Sturmian bounds for H₁₂¹¹⁺ as a bicapped pentagonal antiprism

Nuclei 1–5 (charge 1) are at height z = 0.9, 1.275 from the z axis, at azimuths 0°, 72°, …, 288°; nuclei 6–10 (charge 1) are at height z = −0.9, 1.275 from the z axis, at azimuths 36°, 108°, …, 324°; nucleus 11 (charge 1) is at (0,0,1.8); nucleus 12 (charge 1) is at (0,0,−1.8). They are held fixed. An electron in ℝ³, at distances r₁, …, r₁₂ from them, has H = −½Δ − 1/r₁ − … − 1/r₁₂ in atomic units. We enclose its ground energy E.

Bounds are rounded outwards (lower ones down, upper ones up), and the ratios Mv/v up for E's lower bound and down for its upper one. Gaps and percentages of −E come from the printed bounds.

The point group D₅d makes the sites within {1–10} and {11,12} equivalent. The table gives the distances Rᵢⱼ, the potential of the other charges Zⱼ, and ⟨H⟩ (rounded up) in each nucleus's own 1s orbital. Distances, overlaps and matrices are shown rounded, but used unrounded.
site | to 1–10 | to 11,12 | Σ Zⱼ/Rᵢⱼ | 1s energy
1 | 1.50 (×2), 1.96 (×2), 2.43 (×2), 2.74 (×2), 3.12 | 1.56, 2.99 | 5.20 | −5.36
11 | 1.56 (×5), 2.99 (×5) | 3.6 | 5.16 | −5.27
Site 1 gives E ≤ −5.36, and merging all 12 units of charge gives E ≥ −72.

In the inner product of −½Δ + k²/2, k/rᵢ = Σₙ Pᵢₙ/n, where Pᵢₙ projects on the n² Sturmians of shell n about site i (hydrogen orbitals, all with exponent k). So H ≥ −k²/2 exactly when K = Σ ZᵢPᵢₙ/n is at most k (Birman–Schwinger). Past shell N, replacing 1/n by 1/(N+1) raises K and gives a lower bound on E, while replacing it by 0 gives an upper bound. As Σₙ Pᵢₙ = 1, either leaves a finite matrix.

For N = 1, K ≤ 6 + ½Σ ZᵢPᵢ₁, and that sum's nonzero eigenvalues are those of Mᵢⱼ = S(Rᵢⱼ)Zⱼ, with the overlap S(R) = (1+kR)e^(−kR). For a positive v, the top one lies between the least and greatest (Mv)ᵢ/vᵢ (Collatz–Wielandt). At k = 6.6, S(1.50) = 0.00055 and the rest are under 0.0005. With v = 1 the greatest ratio is 1.002. So K ≤ 6 + 1.002/2 ≤ 6.6, and E ≥ −21.78.
For the upper bound, K ≥ Σ ZᵢPᵢ₁. At k = 1.95, S(1.50) = 0.211, S(1.56) = 0.193, S(1.96) = 0.105, S(2.43) = 0.051, S(2.74) = 0.030, S(2.99) = 0.020, S(3.12) = 0.016 and S(3.6) = 0.0072. Here are M, with its columns summed over equivalent sites, and a v:
M | 1–10 | 11,12 | v | Mv/v
1 | 1.810 | 0.213 | 1 | 2.022
11 | 1.065 | 1.007 | 1 | 2.072
So K reaches 2.022 ≥ 1.95, and E ≤ −1.90125.

More shells, with k tuned, give these bounds in interval arithmetic. Only functions invariant under D₅d are needed, as the ground state is positive.
N | functions | tail 12/(N+1) | lower | upper | gap/(−E) | time
1 | 2 | 6 | −21.2 | −1.9 | 289% | 30 ms
2 | 7 | 4 | −11.0 | −3.2 | 117% | 30 ms
3 | 16 | 3 | −7.72 | −4.60 | 47% | 20 ms
4 | 30 | 12/5 | −6.92 | −5.68 | 19% | 30 ms
6 | 78 | 12/7 | −6.70 | −6.58 | 1.8% | 40 ms
8 | 162 | 4/3 | −6.684 | −6.661 | 0.34% | 90 ms
12 | 473 | 12/13 | −6.6780 | −6.6720 | 0.090% | 0.4 s
16 | 1040 | 12/17 | −6.6768 | −6.6744 | 0.036% | 1.4 s
20 | 1940 | 4/7 | −6.6764 | −6.6752 | 0.018% | 9.3 s
From N = 12 to 20 the gap falls like N^−3.2. The upper bound passes site 1's −5.36 by N = 4. An uncertified Ritz calculation in 552 Gaussians gives −6.6759.

A cut only misprices the weight beyond it. Here, uncertified, are the N = 20 trial state's weights ⟨Pᵢₙ⟩ in percent, the Gaussians' ⟨1/rᵢ⟩ = −∂E/∂Zᵢ, and the same derivative of the N = 2 lower bound.
site | n=1 | 2 | 3 | 4 | 5 | 6 | n>6 | ⟨1/rᵢ⟩ | at N=2
1 | 3.9 | 12.1 | 23.7 | 28.2 | 20.1 | 8.7 | 3.3 | 0.623 | 1.76
11 | 3.3 | 10.7 | 21.0 | 24.5 | 18.7 | 12.4 | 9.4 | 0.585 | 1.88
So ⟨−½Δ⟩ ≈ −6.676 + 10×0.623 + 2×0.585 ≈ 0.72. Cutting only some sites from 12 shells to 2 drops the lower bound from −6.678 to −9.794 for {1–10} (47% of −E) and −7.050 for {11,12} (5.6%).

Taking one nucleus away, with the others fixed, releases its repulsion less the rise in E:
removed | N | new E | repulsion lost | net energy released
1 | 7 | [−6.142, −6.104] | [5.2034, 5.2035] | [4.631, 4.671]
11 | 13 | [−6.1802, −6.1757] | [5.1561, 5.1562] | [4.6554, 4.6612]
These bounds don't decide whether losing 1 or 11 releases most.